The order of the 1s 4ℓ levels of Si¹²⁺

Two electrons move in continuous space around a fixed nucleus of charge 14. In atomic units,
H = p₁²/2 + p₂²/2 − 14/r₁ − 14/r₂ + 1/r₁₂.
Without the repulsion, the third ³S, the fourth ¹S, the third ³P°, the third ¹P°, the second ³D, the second ¹D, the lowest ³F° and the lowest ¹F° levels coincide, in the shell 1s 4ℓ. The superscripts 1 and 3 mean symmetry and antisymmetry in the positions of 1 and 2. The mark ° means odd parity. In all these sectors the continuum starts at E∞ = −98, the 1s energy of Si¹³⁺. Prove in which order the levels lie, by enclosing their binding energies B = E∞ − E.

Bounds and intervals are rounded outwards (lower ends down, upper ends up). So are the percentages, which come from the printed intervals.

First-order perturbation theory, which proves no order, starts from B = 6.12500 and raises the energies by these amounts:
level | direct repulsion | exchange | B
³S | 0.80687 | −0.03275 | 5.35088
¹S | 0.80687 | 0.03275 | 5.28538
³P° | 0.86123 | −0.02582 | 5.28959
¹P° | 0.86123 | 0.02582 | 5.23795
³D | 0.87430 | −0.00185 | 5.25255
¹D | 0.87430 | 0.00185 | 5.24885
³F° | 0.87499 | −0.00003 | 5.25004
¹F° | 0.87499 | 0.00003 | 5.24998
It suggests the energy order ³S < ³P° < ¹S < ³D < ³F° < ¹F° < ¹D < ¹P°.

A proof needs an upper bound on one level to fall below a lower bound on another. Bazley's projection replaces 1/r₁₂ by the inverse of the matrix of r₁₂ on j hydrogenic states, which by Cauchy–Schwarz lowers every level. It bounds B for each level and for the next one of its sector:
level | j | B ≤ | next level's B ≤ | exponents of r₁, r₂ in its trial function
³S | 13 | 5.444 | 3.480 | (14, 3.2) (16, 16)
¹S | 16 | 5.436 | 3.470 | (14, 3.2) (16, 16)
³P° | 14 | 5.403 | 3.460 | (14, 3.2) (16, 16)
¹P° | 14 | 5.394 | 3.460 | (14, 3.2) (16, 16)
³D | 12 | 5.344 | 3.430 | (14, 4.2) (11, 11)
¹D | 12 | 5.344 | 3.430 | (14, 4.2) (11, 11)
³F° | 10 | 5.302 | 3.410 | (14, 4.2) (11, 11)
¹F° | 10 | 5.302 | 3.410 | (14, 4.2) (11, 11)

With ρ the bound on the next level, Temple's inequality E ≥ ⟨H⟩ − σ²/(ρ − ⟨H⟩) turns a function of small variance σ² into a lower bound, and Lehmann's method picks the best one. Rayleigh–Ritz gives the upper bound. The functions are those exponentials times angular factors and polynomials of degree up to Ω in r₁, r₂, r₁₂. Some exponents were tuned beforehand with dozens of terms, which the times leave out. Brackets give the best interval for B so far, Bazley's bound included. A level is refined, up to Ω = 11 or 380 terms, only while its interval overlaps another's, and otherwise keeps its last one.
Ω = 3 (up to 29 terms, 0.7 s): ³S [5.367, 5.382], ¹S [5.310, 5.358], ³P° [5.315, 5.332], ¹P° [5.270, 5.317], ³D [5.2790, 5.2884], ¹D [5.276, 5.289], ³F° [5.28123, 5.28145], ¹F° [5.28120, 5.28146]. In energy, this puts ³S below ¹S, ³P°, ¹P°, ³D, ¹D, ³F° and ¹F°; ³P° below ³D, ¹D, ³F° and ¹F°; ¹S below ³D, ¹D, ³F° and ¹F°.
Ω = 4 (up to 60 terms, 2 s): ¹S [5.3135, 5.3209], ³P° [5.3153, 5.3178], ¹P° [5.2709, 5.2759], ³D [5.28313, 5.28354], ¹D [5.2806983, 5.2813275], ³F° [5.2813289, 5.2813414], ¹F° [5.281297, 5.281319]. In energy, this puts ³P° below ¹P°; ¹S below ¹P°; ³D below ¹P°, ¹D, ³F° and ¹F°; ³F° below ¹P°, ¹D and ¹F°; ¹F° below ¹P°; ¹D below ¹P°.
Ω = 5 (up to 110 terms, 3 s): ¹S [5.3135, 5.3151], ³P° [5.31533, 5.31556], ¹D [5.2808361, 5.2808978], ¹F° [5.2813003, 5.2813027]. In energy, this puts ³P° below ¹S; ¹F° below ¹D.

So the energies obey ³S < ³P° < ¹S < ³D < ³F° < ¹F° < ¹D < ¹P°. Between neighbours whose order is proved, B falls by 0.95 to 1.3% from ³S to ³P°, 0.0043 to 0.039% from ³P° to ¹S, 0.56 to 0.61% from ¹S to ³D, 0.033 to 0.042% from ³D to ³F°, 0.00049 to 0.00078% from ³F° to ¹F°, 0.0076 to 0.0089% from ¹F° to ¹D and 0.093 to 0.19% from ¹D to ¹P°. First order has every proved pair right. Upper bounds on the energies alone would have put, for example, ¹F° below ³D at Ω = 3.